Consistent marginals for the spin-½ Heisenberg J₁–J₂ chain with ring exchange

Each site n ∈ ℤ has a spin Sₙ of length ½ (ħ = 1), and

H = Σₙ [Sₙ·Sₙ₊₁ − 0.5 Sₙ·Sₙ₊₂ + R(Sₙ, Sₙ₊₁, Sₙ₊₃, Sₙ₊₂)],

where R is the cyclic permutation of four spins plus its inverse. Bound the ground-state energy per site, e, by requiring a cluster's density matrix to look translation invariant.

Gaps and percentages come from the printed, rounded numbers, unless stated otherwise.

On S₁…S₆, sharing each term equally among its copies gives

K = (1/5) (S₁·S₂ + S₂·S₃ + S₃·S₄ + S₄·S₅ + S₅·S₆) − (1/8) (S₁·S₃ + S₂·S₄ + S₃·S₅ + S₄·S₆) + (1/3) [R(S₁, S₂, S₄, S₃) + R(S₂, S₃, S₅, S₄) + R(S₃, S₄, S₆, S₅)],

whose translates add up to H. The sectors of K begin at −1.369 for total spin 0 (5 multiplets), −1.799901 for 1 (9), −0.787 for 2 (5) and 2.125 for 3 (1). So e ≥ −1.79991 (bounds are verified and rounded outwards). Averaged over translations, the true state has the same reduced density matrix (marginal) on S₁…S₅ and S₂…S₆, and minimizing ⟨K⟩ under that condition raises the bound to −1.7345. To see what matters, each row below requires one more operator to have the same mean on all its copies in the cluster. Each was picked for its gain and simplicity, from up to 13 tried at that step.

operator | copies' means in the previous optimal density matrix | e ≥ | part of the full gain so far | lost if only this row is dropped (from unrounded values)
R(Sₙ, Sₙ₊₁, Sₙ₊₃, Sₙ₊₂) | −1.57, −1.91, −1.57 | −1.7528 | 72% | 48%
(Sₙ·Sₙ₊₂)(Sₙ₊₁·Sₙ₊₃) | −0.085, −0.031, −0.085 | −1.7428 | 87% | 18%
Sₙ·Sₙ₊₁ | −0.24, −0.16, −0.13, −0.16, −0.24 | −1.7348 | 99.5% | 12%

The multipliers of these conditions add terms that cancel between translates. Rounded, they give the certificate

K′ = 0.12 S₁·S₂ + 0.18 S₂·S₃ + 0.4 S₃·S₄ + 0.18 S₄·S₅ + 0.12 S₅·S₆ − 0.12 S₁·S₃ − 0.13 S₂·S₄ − 0.13 S₃·S₅ − 0.12 S₄·S₆ + 0.44 R(S₁, S₂, S₄, S₃) + 0.12 R(S₂, S₃, S₅, S₄) + 0.44 R(S₃, S₄, S₆, S₅) − 0.28 (S₁·S₃)(S₂·S₄) + 0.56 (S₂·S₄)(S₃·S₅) − 0.28 (S₃·S₅)(S₄·S₆).

The sectors of K′ begin at −1.697 for total spin 0, −1.7356 for 1, −1.242 for 2 and 2.125 for 3. So e ≥ −1.7356. The last row's −1.7348 uses the multipliers before rounding, and the full −1.7345 uses all the conditions, in separate certificates.

On S₁…S₇, equal shares give −1.625, and equal marginals on S₁…S₆ and S₂…S₇ give −1.421.

operator | copies' means in the previous optimal density matrix | e ≥ | part of the full gain so far | lost if only this row is dropped (from unrounded values)
Sₙ·Sₙ₊₁ | −0.41, −0.18, −0.10, −0.10, −0.18, −0.41 | −1.569 | 27% | 26%
(Sₙ·Sₙ₊₁)(Sₙ₊₃·Sₙ₊₄) | −0.067, −0.138, −0.067 | −1.529 | 47% | 9%
R(Sₙ, Sₙ₊₁, Sₙ₊₃, Sₙ₊₂) | −1.21, −1.55, −1.55, −1.21 | −1.511 | 56% | 23%
(Sₙ·Sₙ₊₁)(Sₙ₊₂·Sₙ₊₄) | 0.160, 0.082, 0.130 | −1.488 | 67% | 10%
Sₙ·Sₙ₊₄ | −0.024, 0.053, −0.011 | −1.475 | 74% | 7%

Rounded, the multipliers of these conditions give

K″ = 0.15 S₁·S₂ − 0.1 S₂·S₃ + 0.38 S₃·S₄ + 0.39 S₄·S₅ + 0.05 S₅·S₆ + 0.13 S₆·S₇ − 0.1 S₁·S₃ − 0.1 S₂·S₄ − 0.1 S₃·S₅ − 0.1 S₄·S₆ − 0.1 S₅·S₇ + 0.34 R(S₁, S₂, S₄, S₃) + 0.19 R(S₂, S₃, S₅, S₄) + 0.13 R(S₃, S₄, S₆, S₅) + 0.34 R(S₄, S₅, S₇, S₆) + 0.24 (S₁·S₂)(S₄·S₅) − 0.51 (S₂·S₃)(S₅·S₆) + 0.27 (S₃·S₄)(S₆·S₇) + 0.43 (S₁·S₂)(S₃·S₅) − 0.54 (S₂·S₃)(S₄·S₆) + 0.11 (S₃·S₄)(S₅·S₇) − 0.19 S₁·S₅ + 0.3 S₂·S₆ − 0.11 S₃·S₇.

The sectors of K″ begin at −1.4746 for total spin ½, −1.4754 for 3/2, −0.891 for 5/2 and 2.125 for 7/2. So e ≥ −1.476. The last row's −1.475 uses the multipliers before rounding, and the full −1.421 uses all the conditions, in separate certificates.

Matrix-product states of bond dimension χ give e ≤ −0.931 (χ = 2), −1.138 (χ = 4), −1.235 (χ = 8), −1.265 (χ = 16) and −1.278 (χ = 32). The best product state found has −0.448, so the correlation energy is about 0.830. The table's three lower bounds impose no condition, equal means for the terms of H, and equal marginals. The gap from the third to −1.278 is given relative to the correlation energy.

cluster | states | no condition | terms of H | marginals | gap | time
S₁…S₄ | 16 | −2.310 | −2.118 | −2.118 | 101% | 0.02 s
S₁…S₅ | 32 | −2.096 | −2.075 | −2.075 | 96% | 0.04 s
S₁…S₆ | 64 | −1.79991 | −1.747 | −1.7345 | 55% | 0.05 s
S₁…S₇ | 128 | −1.625 | −1.538 | −1.421 | 17% | 0.07 s
S₁…S₈ | 256 | −1.544 | −1.458 | −1.412 | 16% | 0.1 s
S₁…S₉ | 512 | −1.518 | −1.429 | −1.404 | 15% | 0.4 s
S₁…S₁₀ | 1024 | −1.488 | −1.412 | −1.379 | 12% | 3 s

Hence −1.379 ≤ e ≤ −1.278. The lower bound comes from the marginals on S₁…S₁₀, by a separate certificate that is not printed. On S₁…S₁₀, operators outside H close 25% of the gap left at −1.412.

uncertified mean | optimum on 6 spins | on 10 | trial state
Sₙ·Sₙ₊₁ | −0.190 | −0.198 | −0.196
Sₙ·Sₙ₊₂ | −0.062 | −0.049 | −0.043
R(Sₙ, Sₙ₊₁, Sₙ₊₃, Sₙ₊₂) | −1.575 | −1.205 | −1.104
(Sₙ·Sₙ₊₂)(Sₙ₊₁·Sₙ₊₃) | −0.067 | −0.032 | −0.028

The optimum has entropy 1.58 bits on S₁…S₆ but 2.08 on S₁…S₅, a drop that no translation-invariant state can have. On S₁…S₁₀ the drop is 0.83 bits.

With coefficient g on O = R(Sₙ, Sₙ₊₁, Sₙ₊₃, Sₙ₊₂), equal marginals within S₁…S₈ and freshly optimized trial states with χ ≤ 16 give:

g | e ≥ | e ≤ | product state | gap | ⟨O⟩ at the optimum | in the trial state
0.25 | −0.669 | −0.632 | −0.375 | 14% | −0.452 | −0.406
0.5 | −0.826 | −0.756 | −0.375 | 18% | −1.098 | −0.799
1 | −1.412 | −1.265 | −0.448 | 18% | −1.234 | −1.088
1.5 | −2.046 | −1.818 | −0.560 | 18% | −1.326 | −1.114
2 | −2.715 | −2.377 | −0.682 | 20% | −1.338 | −1.123